Raising a lower bound for paired electrons, a few operators at a time: 8 electrons in 6 orbitals of diaziridine with its N3–H7 bond stretched to 1.85 Å

Diaziridine (CH₄N₂, SMILES C1NN1, with its heavy atoms numbered from the left), with its N3–H7 bond stretched from 1.02 to 1.85 Å. Bond lengths in Å: C–N3 1.43. We keep 8 electrons in 6 localized RHF/cc-pVDZ orbitals, and freeze the other 16. Filled in the mean field: 1 = σ(C–N3), 2 = sp(N3), 3 = sp(N2), 4 = σ(N3–H7). Empty: 5 = σ*(N3–H7), 6 = σ*(C–N3).

We keep only the states in which every orbital is empty or holds a pair (seniority zero), so that each orbital is a pseudospin. Let b_p remove the pair from orbital p, and n_p = b_p†b_p. Operators on different orbitals commute, b_p b_p = 0 and b_p b_p† = 1 − n_p. Then H = Σ ε_p n_p + Σ_(p<q) [V_pq n_p n_q + K_pq (b_p†b_q + b_q†b_p)], where ε is the energy of a pair, V the repulsion of two pairs and K the exchange integral. It is defined by these rounded values, in millihartree, and any others are zero.
ε1 = −7072, ε2 = −6879, ε3 = −5228, ε4 = −5547, ε5 = −5290, ε6 = −5076
V12 = 1968, V13 = 1219, V14 = 1537, V15 = 1630, V16 = 2270, V23 = 1085, V24 = 1659, V25 = 1803, V26 = 1872, V34 = 1011, V35 = 1037, V36 = 1214, V45 = 1603, V46 = 1438, V56 = 1531
K12 = 31, K13 = 2, K14 = 21, K15 = 20, K16 = 165, K23 = 2, K24 = 40, K25 = 53, K26 = 41, K34 = 4, K35 = 15, K36 = 1, K45 = 181, K46 = 13, K56 = 17

E₀ is the lowest energy of this H for 4 pairs. Leaving out states can only raise the energy, so a lower bound for this H is not one for the whole active space. ⟨H⟩ is linear in the moments, the expectation values of normal-ordered products. As H is real, we can take the state to be real, so that a product and its adjoint have the same moment. Minimizing ⟨H⟩ over all values of the moments that meet a chosen set of necessary conditions is a semidefinite program, and gives a lower bound (the moment or sum-of-squares hierarchy, or bootstrap).

The conditions that we impose are:
- Products of occupations have the moments of some probability distribution over determinants with 4 pairs. Any other moment has the box bounds ±0.5.
- The square O†O has ⟨O†O⟩ ≥ 0 for every real combination O of the operators in a chosen basis, so that their moment matrix ⟨A†B⟩ is positive semidefinite. The basis can hold products of b, b† and n on up to two orbitals. The matrix has a block for each change in the number of pairs: b (with nb), b† (with nb†), b†b (with 1, n and nn), bb and b†b†. A moment enters the program when it first appears in H or in a condition, so a larger basis can bring new unknowns. So we test a candidate on the known part of its matrix, leaving out the operators whose products with it are new moments.

This H is small enough to diagonalize, so we do that first. To make a trial state, we take the main kets of the exact lowest state, and optimize and round their amplitudes. This trial state, which we don't normalize, gives an upper bound. Its kets list the orbitals that hold a pair.
ψ = 200|1 2 3 4⟩ − 62|1 2 3 5⟩ − 18|2 3 4 6⟩ − 7|1 3 4 5⟩ + 6|2 3 5 6⟩ − 4|1 3 4 6⟩ − 2|1 2 4 5⟩ − |2 3 4 5⟩ + |1 3 5 6⟩
Its energy is U ≈ −16320.882, and its correlation energy, counted from its first ket, is 74. The orbitals hold 1.98, 2.00, 2.00, 1.82, 0.18 and 0.02 electrons. By the gap we mean U minus the lower bound, and by a gain or loss a rise or fall of the lower bound. We also use E₀ to judge our progress and decide when to stop.

We start with these operators in the basis:
Block b: b1, b2, b3, b4, b5, b6
The bound is then −16390.4.

At each step we look for single operators or small groups that would rule out the current minimizer, and shortlist them, mainly by cheap estimates that use ψ. We try each candidate by solving again, and keep the one that raises the bound most per operator. Those that we show or work through are picked afterwards: the winner, and a sample that favours large gains and violations. Choices are made before rounding, and ties or very near ties are broken arbitrarily. Gains, losses and computed bounds follow from the rounded gaps, so a very small gain or loss shows as zero. Moments, matrix entries, weights and other diagnostics are each rounded from unrounded values, so they can disagree in the last digits, or show as zero when small. Numbers are computed in floating point unless they are called proved. Proved bounds are rounded outwards, and the windows between them come from the printed numbers, as do percentages. By the minimizer we mean the optimal moments, taken near their analytic centre if they aren't unique.

The dual solution is a certificate: it writes ⟨H⟩ as the bound plus nonnegative terms, such as weighted squares. A term's slack is its value in ψ, so the slacks add up to the gap and show where the bound, or ψ, falls short. In a tight certificate, an operator's square can therefore have a large weight only if the operator nearly annihilates ψ. A certificate's split into squares isn't unique, so squares that we quote in different places can come from different splits.

Step 1. The gap is 69.5. We try 25 candidates, and show 11.
Terms with most slack, taking at most one from each block: the square of b4 + 0.91 b5 + 0.81 b2 + 0.78 b1 + … with weight 27 has 43; 23(0.5 + ⟨b1†b2⟩) has 11; 19(0.5 + ⟨b2†b4⟩) has 9.
(a) The minimizer has ⟨b1†b2⟩ = −0.5 (0.00 in ψ; coefficient 62 in ⟨H⟩, counting every term with this moment), ⟨b2†b4⟩ = −0.5 (0.01 in ψ; coefficient 80 in ⟨H⟩), ⟨b1†b4⟩ = −0.46 (0.00 in ψ; coefficient 42 in ⟨H⟩), ⟨n1⟩ = 1, ⟨n2⟩ = 1 and ⟨n4⟩ = 0.93. For O = b1† + b2† + 0.9 b4†,
⟨O†O⟩ = [1 − ⟨n1⟩] + [1 − ⟨n2⟩] + 0.81[1 − ⟨n4⟩] + 2⟨b1†b2⟩ + 1.8⟨b1†b4⟩ + 1.8⟨b2†b4⟩ = 0.00 + 0.00 + 0.06 − 1.00 − 0.83 − 0.90 = −2.67, against 0.10 in ψ.
Adding b1†, b2† and b4† gains 60.5.
(b) The minimizer has ⟨n1n2⟩ = 1. For O = n1b2† + n2b1†,
⟨O†O⟩ = [⟨n1⟩ − ⟨n1n2⟩] + [⟨n2⟩ − ⟨n1n2⟩] + 2⟨b1†b2⟩ = 0.00 + 0.00 − 1.00 = −1.00, against 0.01 in ψ.
Adding n1b2† and n2b1† gains 23.6.
(c) For O = b1 − 0.9 n2b1 + 0.4 b2,
⟨O†O⟩ = ⟨n1⟩ + 0.81⟨n1n2⟩ + 0.16⟨n2⟩ − 1.8⟨n1n2⟩ + 0.8⟨b1†b2⟩ = 1.00 + 0.81 + 0.16 − 1.80 − 0.40 = −0.23, against 0.17 in ψ.
Adding n2b1 would bring in 4 new moments. It gains 22.3.
Gains from other candidates: b2†b1, n2 and n1n2 → 23.6; n1b2 → 21.1; n1b4 → 11.4; n2b4 → 20.5; n3b1 → 0.8; n3b4 → 1.2; n4b3 → 0.6; b1† and n1b2† → 23.6.
We keep n2b1. To see why n2b1 and b1 go together, note that n2b1|1 2 3 4⟩ = b1|1 2 3 4⟩. So this ket of ψ is annihilated by n2b1 − b1. Its square averages to 0.001 in ψ, against 1.0 for n2b1 alone. The new certificate has n2b1 in the square of b1 − 0.97 n2b1 + 0.09 b2 + 0.05 b4 + …, with weight 293.

Step 2. The gap is 47.2. We try 25 candidates, and show 10.
Terms with most slack: 44(0.5 + ⟨b2†b4⟩) has 22; 27(0.5 + ⟨n2b1†b4⟩) has 14; the square of b5 + 0.84 b1 − 0.75 n2b1 + 0.38 b6 + … with weight 261 has 6.
(a) The minimizer has ⟨b2†b4⟩ = −0.5 (0.01 in ψ; coefficient 80 in ⟨H⟩), ⟨n2⟩ = 1.00, ⟨n4⟩ = 0.93 and ⟨n2n4⟩ = 0.93. For O = b4 − 0.9 n2b4 + 0.4 b2,
⟨O†O⟩ = ⟨n4⟩ + 0.81⟨n2n4⟩ + 0.16⟨n2⟩ − 1.8⟨n2n4⟩ + 0.8⟨b2†b4⟩ = 0.93 + 0.75 + 0.16 − 1.67 − 0.40 = −0.23, against 0.18 in ψ.
Adding n2b4 would bring in the new moments ⟨n2b3†b4⟩, ⟨n2b4†b5⟩ and ⟨n2b4†b6⟩, and constrain ⟨n2b1†b4⟩, whose box-bound term has slack 13.6. It gains 18.7.
(b) The minimizer has ⟨b2†b3⟩ = −0.5 (0.00 in ψ; coefficient 4 in ⟨H⟩), ⟨n3⟩ = 1 and ⟨n2n3⟩ = 1.00. For O = n2b3† + n3b2†,
⟨O†O⟩ = [⟨n2⟩ − ⟨n2n3⟩] + [⟨n3⟩ − ⟨n2n3⟩] + 2⟨b2†b3⟩ = 0.00 + 0.00 − 1.00 = −1.00, against less than 0.01 in ψ.
Adding n2b3† and n3b2† would constrain ⟨b2†b3⟩, whose box-bound term has slack 0.5. They gain 0.5. The new minimizer satisfies this square mainly by moving ⟨b2†b3⟩ from −0.5 to 0.
(c) The minimizer has ⟨b3†b4⟩ = 0.5 (0.00 in ψ; coefficient 8 in ⟨H⟩) and ⟨n3n4⟩ = 0.93. For O = b3 − 0.9 n4b3 − 0.5 b4,
⟨O†O⟩ = ⟨n3⟩ + 0.81⟨n3n4⟩ + 0.25⟨n4⟩ − 1.8⟨n3n4⟩ − ⟨b3†b4⟩ = 1.000 + 0.753 + 0.233 − 1.674 − 0.500 = −0.188, against 0.32 in ψ.
Adding n4b3 would bring in 5 new moments. It gains 0.4. The new minimizer satisfies this square mainly by moving ⟨b3†b4⟩ from 0.5 to 0.25.
Gains from other candidates: the constant, b1†b2 and b4†b2 → 22.7; n1b4 → 12.5; n3b1 → 1.3; n3b4 → 0.8; b2† and b4† → 21.1; b2†, n2b1† and n2b4† → 37.0; n2b4† and n4b2† → 21.6.
We keep n2b4. Note that n2b4|1 2 3 4⟩ = b4|1 2 3 4⟩. So this ket of ψ is annihilated by n2b4 − b4. Its square averages to 0.0015 in ψ, against 0.91 for n2b4 alone. The new certificate has n2b4 in the square of b4 − n2b4 + 0.11 b2 + 0.07 b1 + …, with weight 213.

In tables, O combines the new operators, and perhaps some already in the basis, so that its square has a negative average at the minimizer.

Step 3. The gap is 28.46. We try 26 candidates, and show 9.
The off-diagonal moments that lower the minimizer's energy most, relative to ψ, are ⟨b1†b4⟩ = −0.49 (0.00 in ψ; coefficient 42 in ⟨H⟩), ⟨b2†b4⟩ = −0.10 (0.01 in ψ; coefficient 80 in ⟨H⟩), ⟨b1†b2⟩ = −0.10 (0.00 in ψ; coefficient 62 in ⟨H⟩) and ⟨b3†b5⟩ = −0.12 (−0.01 in ψ; coefficient 30 in ⟨H⟩).
The minimizer has ⟨b2†b3⟩ = −0.5 (0.00 in ψ; coefficient 4 in ⟨H⟩), ⟨n2⟩ = 0.99, ⟨n3⟩ = 1 and ⟨n2n3⟩ = 0.99. For O = b2 − 0.9 n3b2 + 0.4 b3,
⟨O†O⟩ = ⟨n2⟩ + 0.81⟨n2n3⟩ + 0.16⟨n3⟩ − 1.8⟨n2n3⟩ + 0.8⟨b2†b3⟩ = 0.99 + 0.80 + 0.16 − 1.78 − 0.40 = −0.23, against 0.17 in ψ.
Adding n3b2 would bring in 4 new moments. It gains 0.47. The new minimizer satisfies this square mainly by moving ⟨b2†b3⟩ from −0.5 to 0.00.
Other candidates:
add | O | ⟨O†O⟩ | in ψ | gain
b1†b2, b4†b2 | b1†b2 + 0.9 b4†b2 | −0.83 | 0.082 | 13.85
n1b3 | b3 − 0.9 n1b3 + 0.5 n2b1 | −0.24 | 0.27 | 1.78
n1b4 | b4 − 0.9 n1b4 + 0.5 n2b1 | −0.24 | 0.27 | 14.65
n4b2 | b4 − n2b4 + 0.7 b2 − 0.7 n4b2 | −0.088 | 0.058 | 2.92
n4b3 | b3 − 0.9 n4b3 − 0.5 b4 | −0.17 | 0.32 | 0.60
b2†, n2b1†, n2b3† | n2b3† + 0.8 b2† + 0.8 n2b1† | −1.7 | 0.01 | 6.08
n2b1†, n1b4† | n2b1† + 0.9 n1b4† | −0.83 | 0.081 | 13.85
n4b1†, n2b4† | n4b1† + 0.9 n2b4† | −0.83 | 0.081 | 13.85
We keep n1b4. Note that n1b4|1 2 3 4⟩ = b4|1 2 3 4⟩. So this ket of ψ is annihilated by n1b4 − b4. Its square averages to 0.0073 in ψ, against 0.91 for n1b4 alone. The new certificate has n1b4 in the square of b4 − 0.81 n1b4 + 0.48 n2b1 − 0.44 b1 + …, with weight 365.

If a square averages to −v at the minimizer, forcing it up to zero should raise the bound by about kv²/2, where k is its stiffness. A new operator often gains more than that, since it allows other squares too. One extra solve gives the stiffness of every square: 1/k = gᵀ(∇²Φ)⁻¹g, where g is the gradient of that average with respect to the independent moments, and Φ = −μ Σ log det is the interior-point solver's barrier, summed over the blocks and scalar inequalities, at the central path's point with μ = gap/200. These estimates can be a poor guide, so we leave them out at steps where box bounds account for much of the gap, and out of a step's table, or its set of worked examples, if that has an estimate far above the gap.

Step 4. The gap is 13.81. We try 25 candidates, and show 9.
(a) The minimizer has ⟨b1†b2⟩ = −0.066 (0.00 in ψ; coefficient 62 in ⟨H⟩), ⟨n1⟩ = 1.00, ⟨n2⟩ = 0.99 and ⟨n1n2⟩ = 0.989. For O = b1 + b2 − n1b2 − n2b1,
⟨O†O⟩ = ⟨n1⟩ + ⟨n2⟩ + 2⟨n1n2⟩ + 2⟨b1†b2⟩ − 4⟨n1n2⟩ = 1.000 + 0.990 + 1.978 − 0.132 − 3.956 = −0.120, against 0.013 in ψ.
Adding n1b2 would bring in the new moments ⟨n1b2†b3⟩, ⟨n1b2†b5⟩ and ⟨n1b2†b6⟩, and give the enlarged matrix the lowest eigenvalue −0.033, whose eigenvector's square has stiffness 4900, which suggests a gain of 2.7. It gains 1.96.
(b) The minimizer has ⟨n2b1†b3⟩ = −0.5 (0.00 in ψ; coefficient 0 in ⟨H⟩) and ⟨n2n3⟩ = 0.99. For O = n2b1† + n2b3†,
⟨O†O⟩ = [⟨n2⟩ − ⟨n1n2⟩] + [⟨n2⟩ − ⟨n2n3⟩] + 2⟨n2b1†b3⟩ = 0.00 + 0.00 − 1.00 = −1.00, against 0.01 in ψ.
Adding n2b1† and n2b3† would give eigenvalue −0.50 and stiffness 60, so we expect 7.5. They gain 1.42.
(c) The minimizer has ⟨n3⟩ = 1 and ⟨n1n3⟩ = 1.00. For O = n3b1† + n2b3†,
⟨O†O⟩ = [⟨n3⟩ − ⟨n1n3⟩] + [⟨n2⟩ − ⟨n2n3⟩] + 2⟨n2b1†b3⟩ = 0.00 + 0.00 − 1.00 = −1.00, against 0.01 in ψ.
Adding n3b1† and n2b3† would give eigenvalue −0.50 and stiffness 60, so we expect 7.5. They gain 1.42.
Gains from other candidates: b1†b2 and b3†b2 → 1.42; n2b3 → 0.49; n2b6 → 0.88; n3b2 → 0.58; n3b5 → 0.51; n4b3 → 0.84.
We keep n1b2. Note that n1b2|1 2 3 4⟩ = b2|1 2 3 4⟩. So this ket of ψ is annihilated by n1b2 − b2. Its square averages to 0.008 in ψ, against 1.0 for n1b2 alone. The new certificate has n1b2 in the square of b1 − n2b1 − 0.8 n1b2 + 0.77 b2 + …, with weight 31.

Step 5. The gap is 11.85. We try 27 candidates.
Terms with most slack: the square of b4 + 0.65 b5 − 0.51 n2b4 − 0.28 n1b4 + … with weight 624 has 6.2; 2.8(0.5 + ⟨b1†b3⟩) has 1.4.
Off the diagonal, the energy is lowered most by ⟨b2†b4⟩ = −0.06 (0.01 in ψ; coefficient 80 in ⟨H⟩), ⟨b1†b4⟩ = −0.08 (0.00 in ψ; coefficient 42 in ⟨H⟩) and ⟨b3†b5⟩ = −0.12 (−0.01 in ψ; coefficient 30 in ⟨H⟩).
As a check, we then solve for each operator not yet in block b, with these gains: n1b3 → 1.19; n1b5 → 0.01; n1b6 → 0.45; n2b3 → 0.53; n2b5 → 0.45; n2b6 → 0.46; n3b1 → 1.42; n3b2 → 0.60; n3b4 → 0.71; n3b5 → 0.53; n3b6 → 1.27; n4b1 → 1.31; n4b2 → 1.45; n4b3 → 0.92; n4b5 → 0.00; n4b6 → 0.90; n5b1 → 0.00; n5b2 → 0.01; n5b3 → 0.00; n5b4 → 0.00; n5b6 → 0.00; n6b1 → 0.03; n6b2 → 0.03; n6b3 → 0.00; n6b4 → 1.43; n6b5 → 0.00.
The best of these is also the best of our candidates. We keep n4b2.

Step 6. The gap is 10.40. We try 27 candidates, and show 6.
add | O | ⟨O†O⟩ | in ψ | gain
n1b3 | b3 − 0.9 n1b3 + 0.5 n2b1 | −0.23 | 0.27 | 1.15
n3b1 | b1 − 0.9 n3b1 + 0.4 b3 | −0.23 | 0.17 | 1.43
n3b4 | b4 − 0.9 n3b4 − 0.4 b3 | −0.23 | 0.17 | 0.73
b1†, n1b3† | b1† + n1b3† | −1.0 | 0.01 | 1.43
n1b3†, n3b1† | n1b3† + n3b1† | −1.0 | 0.01 | 1.43
n2b3†, n3b2† | n2b3† + n3b2† | −1.0 | <0.01 | 0.61
We keep n3b1. Note that n3b1|1 2 3 4⟩ = b1|1 2 3 4⟩. So this ket of ψ is annihilated by n3b1 − b1. Its square averages to less than 0.001 in ψ, against 1.0 for n3b1 alone. The new certificate has n3b1 in the square of n3b1 − b1 + …, with weight 689.

Step 7. The gap is 8.97. We try 24 candidates, and show 6.
add | lowest eigenvector of the enlarged matrix | eigenvalue −v | eigenvector's square in ψ | k | kv²/2 | gain
b2†b1, b3†b1, b4†b1 | 0.7 b3†b1 + 0.5 b2†b1 − 0.5 b4†b1 | −0.68 | 0.012 | 13 | 3.0 | 1.21
n3b4 | 0.7 n3b4 + 0.4 b3 − 0.3 b4 − 0.3 n1b4 + … | −0.21 | 0.23 | 25 | 0.55 | 0.72
n4b1 | 0.7 n1b4 + 0.4 n4b1 − 0.4 b4 − 0.4 n2b4 + … | −0.036 | 0.025 | 2600 | 1.7 | 1.32
b2†, b3†, b4† | 0.7 b3† + 0.5 b2† − 0.5 b4† | −0.68 | 0.012 | 15 | 3.5 | 1.32
n2b3†, n3b2† | 0.7 n2b3† + 0.7 n3b2† | −0.50 | 0.001 | 14 | 1.8 | 0.60
b1†b4†, b1†b6† | 0.7 b1†b4† − 0.7 b1†b6† | −0.0095 | 0.00055 | 60000 | 2.7 | 1.52
We keep n4b1. The new certificate has n4b1 in the square of b4 − 0.51 n1b4 − 0.49 n2b4 − 0.06 n4b1 + …, with weight 466.

Step 8. The gap is 7.65. We try 24 candidates, and show 12.
(a) The minimizer has ⟨n4b2†b5⟩ = −0.070 (−0.03 in ψ; coefficient 0 in ⟨H⟩), ⟨n2n4⟩ = 0.89 and ⟨n4n5⟩ = 0. For O = n4b5 + 0.1 n4b2,
⟨O†O⟩ = ⟨n4n5⟩ + 0.01⟨n2n4⟩ + 0.2⟨n4b2†b5⟩ = 0.0000 + 0.0089 − 0.0140 = −0.0051, against 0.0040 in ψ.
Adding n4b5 would bring in 5 new moments, and give eigenvalue −0.010 and stiffness 14000, so we expect 0.70. It gains 1.22.
(b) The minimizer has ⟨b2†b3⟩ = −0.5 (0.00 in ψ; coefficient 4 in ⟨H⟩), ⟨n2⟩ = 1.00, ⟨n3⟩ = 1 and ⟨n2n3⟩ = 1.00. For O = n2b3† + n3b2†,
⟨O†O⟩ = [⟨n2⟩ − ⟨n2n3⟩] + [⟨n3⟩ − ⟨n2n3⟩] + 2⟨b2†b3⟩ = 0.00 + 0.00 − 1.00 = −1.00, against less than 0.01 in ψ.
Adding n2b3† and n3b2† would give eigenvalue −0.50 and stiffness 16, so we expect 2.0. They gain 0.60.
Gains from other candidates: b2†b1 and b3†b1 → 0.56; b2†b1, b3†b1 and b4†b1 → 1.26; n1b6 → 0.47; n2b5 → 1.04; n3b2 → 0.60; n4b6 → 0.35; n5b2 → 0.00; b2†, b3† and b4† → 1.33; b2†, b4† and n2b3† → 1.30; b2†, n2b3† and n2b4† → 1.30.
We keep n4b5. The new certificate has n4b5 in the square of n4b5 − 0.09 b4 + 0.07 n2b4 − 0.06 b5 + …, with weight 450.

Step 9. The gap is 6.43. We try 24 candidates, and show 10.
Terms with most slack: the square of b5 − 0.57 n2b4 + 0.45 n1b4 + 0.44 b4 + … with weight 255 has 2.5; 1.5(0.5 − ⟨n1b3†b4⟩) has 0.7; 1.1(0.5 + ⟨b2†b3⟩) has 0.6.
Off the diagonal, the energy is lowered most by ⟨b3†b5⟩ = −0.15 (−0.01 in ψ; coefficient 30 in ⟨H⟩), ⟨b4†b5⟩ = −0.294 (−0.283 in ψ; coefficient 362 in ⟨H⟩), ⟨b1†b6⟩ = −0.098 (−0.090 in ψ; coefficient 330 in ⟨H⟩) and ⟨b2†b3⟩ = −0.5 (0.00 in ψ; coefficient 4 in ⟨H⟩).
add | O | ⟨O†O⟩ | in ψ | gain
b2†b1, b3†b1, b4†b1 | b3†b1 + 0.7 b2†b1 − 0.6 b4†b1 | −1.2 | 0.02 | 1.57
n1b3 | b3 − 0.9 n1b3 + 0.8 n4b1 − 0.7 n3b1 | −0.25 | 0.070 | 0.04
n2b3 | b3 − 0.9 n2b3 + 0.5 n4b2 | −0.27 | 0.24 | 1.00
n3b2 | b2 − 0.9 n3b2 + 0.4 b3 | −0.23 | 0.17 | 0.91
n3b4 | n1b4 − 0.9 n3b4 − 0.4 b3 | −0.23 | 0.17 | 0.72
n4b3 | b3 − 0.9 n4b3 − 0.5 n1b4 | −0.16 | 0.32 | 0.44
b2†, b3†, n1b4† | b3† + 0.7 b2† − 0.6 n1b4† | −1.2 | 0.02 | 1.58
n2b3†, n3b2†, n4b3† | n3b2† + 0.7 n2b3† + 0.7 n4b3† | −1.4 | <0.01 | 1.12
n2b3†, n4b2† | n2b3† + n4b2† | −1.0 | <0.01 | 0.82
b3†b4†, b4†b5† | b3†b4† + b4†b5† | −0.34 | 0 | 0.83
We keep n2b3.

Step 10. The gap is 5.43. We try 23 candidates, and show 11.
(a) The minimizer has ⟨n1n2b3†b4⟩ = 0.50 (0.00 in ψ; coefficient 0 in ⟨H⟩), ⟨n1n4⟩ = 0.89, ⟨n2n3⟩ = 1.00, ⟨n3n4⟩ = 0.89 and ⟨n1n3n4⟩ = 0.89. For O = n1b4 − 0.9 n3b4 − 0.4 n2b3,
⟨O†O⟩ = ⟨n1n4⟩ + 0.81⟨n3n4⟩ + 0.16⟨n2n3⟩ − 1.8⟨n1n3n4⟩ − 0.8⟨n1n2b3†b4⟩ = 0.89 + 0.72 + 0.16 − 1.60 − 0.40 = −0.23, against 0.17 in ψ.
Adding n3b4 would bring in 4 new moments, and give eigenvalue −0.22 and stiffness 19, so we expect 0.46. It gains 0.71.
(b) The minimizer has ⟨b3†b5⟩ = −0.18 (−0.01 in ψ; coefficient 30 in ⟨H⟩), ⟨n3⟩ = 1, ⟨n4⟩ = 0.89, ⟨n5⟩ = 0.10, ⟨n4n5⟩ = 0.00 and ⟨n4b3†b5⟩ = 0.01. For O = b3†b4† + b4†b5†,
⟨O†O⟩ = [1 − ⟨n3⟩ − ⟨n4⟩ + ⟨n3n4⟩] + [1 − ⟨n4⟩ − ⟨n5⟩ + ⟨n4n5⟩] + 2[⟨b3†b5⟩ − ⟨n4b3†b5⟩] = 0.00 + 0.01 − 0.38 = −0.37, against 0 in ψ.
Adding b3†b4† and b4†b5† would give eigenvalue −0.18 and stiffness 180, so we expect 2.9. They gain 0.86.
(c) The minimizer has ⟨n2b3†b5⟩ = −0.18 (−0.01 in ψ; coefficient 0 in ⟨H⟩), ⟨n5⟩ = 0.101 and ⟨n3n5⟩ = 0.101. For O = b5 − 0.9 n3b5 + 0.2 n2b3,
⟨O†O⟩ = ⟨n5⟩ + 0.81⟨n3n5⟩ + 0.04⟨n2n3⟩ − 1.8⟨n3n5⟩ + 0.4⟨n2b3†b5⟩ = 0.101 + 0.082 + 0.040 − 0.182 − 0.072 = −0.031, against 0.037 in ψ.
Adding n3b5 would bring in 8 new moments, and give eigenvalue −0.033 and stiffness 91, so we expect 0.05. It gains 0.94.
Gains from other candidates: b3†b1 and b4†b1 → 0.77; n1b6 → 0.47; n3b2 → 0.10; n4b3 → 0.49; n4b6 → 0.43; n1b3†, n1b4† and n4b3† → 0.77; n1b3† and n3b4† → 0.77; n1b4† and n4b3† → 0.77.
We keep n3b5. The new certificate has n3b5 in the square of n3b5 − b5 − 0.07 n2b3 + 0.06 b3 + …, with weight 340.

Step 11. The gap is 4.49. We try 22 candidates, and show 6.
Terms with most slack: the square of b5 + 0.54 b4 + 0.44 b6 − 0.43 n2b4 + … with weight 304 has 2.3.
Off the diagonal, the energy is lowered most by ⟨b1†b6⟩ = −0.098 (−0.090 in ψ; coefficient 330 in ⟨H⟩), ⟨b2†b5⟩ = −0.052 (−0.032 in ψ; coefficient 106 in ⟨H⟩), ⟨b2†b4⟩ = −0.016 (0.010 in ψ; coefficient 80 in ⟨H⟩) and ⟨b1†b4⟩ = −0.013 (0.001 in ψ; coefficient 42 in ⟨H⟩).
add | eigenvector | −v | in ψ | k | kv²/2 | gain
n1b3 | 0.6 n4b1 − 0.6 n1b3 + 0.4 b3 + 0.3 n2b3 + … | −0.16 | 0.042 | 5.1 | 0.07 | 0.08
n1b6 | 0.8 b6 − 0.5 n1b6 + 0.03 b1 + 0.03 n3b1 + … | −0.0050 | 0.00006 | 71000 | 0.89 | 0.46
n1b6, n2b6 | 0.6 n1b6 − 0.6 n2b6 − 0.6 b6 − 0.06 n2b1 + … | −0.0079 | 0.00009 | 27000 | 0.84 | 0.53
n4b3 | 0.6 n4b3 − 0.5 n3b1 + 0.4 b1 + 0.4 n2b1 + … | −0.17 | 0.036 | 4.8 | 0.07 | 0.17
n4b6 | 0.8 n4b6 + 0.5 b6 + 0.08 n4b1 + 0.06 b1 + … | −0.012 | 0.0002 | 11000 | 0.79 | 0.42
b1b4, b4b6 | b4b6 + 0.1 b1b4 | −0.0070 | 0.00043 | 28000 | 0.69 | 0.38
We keep n1b6. The new certificate has n1b6 in the square of n1b6 − 0.51 b6 + …, with weight 3105.

Step 12. The gap is 4.03. We try 21 candidates, and show 10.
add | eigenvector | −v | in ψ | k | kv²/2 | gain
b1†b4, b3†b4 | 0.7 b3†b4 + 0.7 b1†b4 | −0.25 | 0.004 | 3.5 | 0.11 | 0.06
n1b3 | 0.6 n1b3 − 0.6 n4b1 − 0.4 b3 − 0.3 n2b3 + … | −0.16 | 0.040 | 4.9 | 0.06 | 0.07
n2b5 | 0.7 n2b5 + 0.5 n4b5 − 0.3 b3 + 0.3 n2b3 + … | −0.00030 | 0.0025 | 41000 | <0.01 | 0.09
n2b6 | 0.6 b6 − 0.6 n2b6 + 0.6 n1b6 + 0.04 n1b2 + … | −0.00052 | 0.000033 | 740000 | 0.10 | 0.07
n3b2 | 0.6 n3b2 − 0.5 b3 + 0.5 n2b3 − 0.4 b2 + … | −0.0056 | 0.0039 | 790 | 0.01 | 0.01
n4b3 | 0.6 n4b3 − 0.5 n3b1 + 0.4 b1 + 0.3 n2b1 + … | −0.17 | 0.035 | 4.7 | 0.07 | 0.17
n4b6 | 0.7 n1b6 + 0.6 n4b6 − 0.5 b6 + 0.05 n4b1 + … | −0.00043 | 0.000019 | 1500000 | 0.14 | 0.11
n6b4 | 0.6 b6 + 0.5 n1b4 + 0.4 n6b4 − 0.4 b4 + … | −0.0012 | 0.00054 | 1300000 | 0.94 | 0.60
n3b1†, n4b3† | 0.7 n4b3† + 0.7 n3b1† | −0.25 | 0.004 | 3.5 | 0.11 | 0.06
b1†b4†, b1†b6† | 0.7 b1†b4† − 0.7 b1†b6† | −0.0027 | 0.00055 | 160000 | 0.58 | 0.54
We keep n6b4. The new certificate has n6b4 in the square of n1b6 − 0.84 b4 + 0.67 n1b4 + 0.65 n6b4 + …, with weight 800.

Step 13. The gap is 3.43. We try 23 candidates, and show 4.
Gains from some candidates: n1b3 → 0.07; n4b3 → 0.15; n4b1† and n4b3† → 0.05; b1†b4† and b3†b4† → 0.05.
A larger group can help where its members can't. So when progress is slow, we may also add many of a block's operators at once, and repeatedly drop those that the certificate needs least. Of the groups along the way that are small enough for one step (never over 14) and keep over 15% of the gain that the pruning starts with, we take the one that gains most per operator. Blocks that lack fewer than four operators are left out. A dash means that the operators added gain too little to be worth pruning, or that pruning left no such group. In block b†b the pruning starts from only 40 of the missing operators.
block | missing operators | gain from all | group left by pruning | its gain | per operator
b†b | 52 | 3.35 | b2†b1, b4†b1, b5†b1 | 1.46 | 0.49
b | 18 | 0.77 | n6b1, n6b2 | 0.23 | 0.12
b† | 36 | 3.35 | b5†, n1b4†, n4b1†, n4b2†, n5b2†, n5b4†, n4b6† | 2.06 | 0.29
bb | 15 | 0.11 | – | – | –
b†b† | 15 | 0.64 | b1†b4†, b1†b5†, b1†b6† | 0.16 | 0.053
We keep b2†b1, b4†b1 and b5†b1.

With 15 operators added, the bound is −16322.851 and the gap is 1.969. We stop here to keep the program small.

Gains from completing one block: b†b → 1.886; b → 1.258; b† → 1.886; bb → 0.105; b†b† → 1.206.
Putting every allowed operator into the basis would leave a gap of 0.083.

To see which of the first 12 choices still matter, we take each out of the final basis in turn:
operators | gain when added | loss if removed now
n2b1 | 22.3 | 4.59
n2b4 | 18.7 | 0.332
n1b4 | 14.65 | 9.23
n1b2 | 1.96 | 4.28
n4b2 | 1.45 | 0.191
n3b1 | 1.43 | 1.55
n4b1 | 1.32 | 0.465
n4b5 | 1.22 | 0.092
n2b3 | 1.00 | 1.37
n3b5 | 0.94 | 0.844
n1b6 | 0.46 | 0.845
n6b4 | 0.60 | 0.511

The sum-of-squares certificate for the conditions that we chose, rounded to rational numbers and verified in exact arithmetic, proves E₀ ≥ −16322.852. These are some of its main squares:
weight | operator | slack
4352 | n1b6 − 0.51 b6 − 0.13 n6b4 + 0.1 b4 + … | 0.20
952 | b5 − 0.41 n3b5 + 0.19 b4 + 0.06 b2 + … | 0.50
619 | b6 + 0.37 b4 − 0.36 n1b4 − 0.27 n6b4 + … | 0.13
510 | b4 − 0.49 n2b4 − 0.46 n1b4 − 0.4 n6b4 + … | 0.17
220 | n3b5 + 0.17 b1 + 0.16 n2b4 + 0.15 n1b4 + … | 0.35
169 | b2†b1 + 0.26 b4†b1 + 0.13 b5†b1 | 0.09

With the trial state, we have proved −16322.852 ≤ E₀ ≤ −16320.881, a window of 1.971, or 2.7% of ψ's correlation energy. Our earlier diagonalization gave E₀ ≈ −16320.965, so the lower bound is off by 1.887 and the upper by 0.084.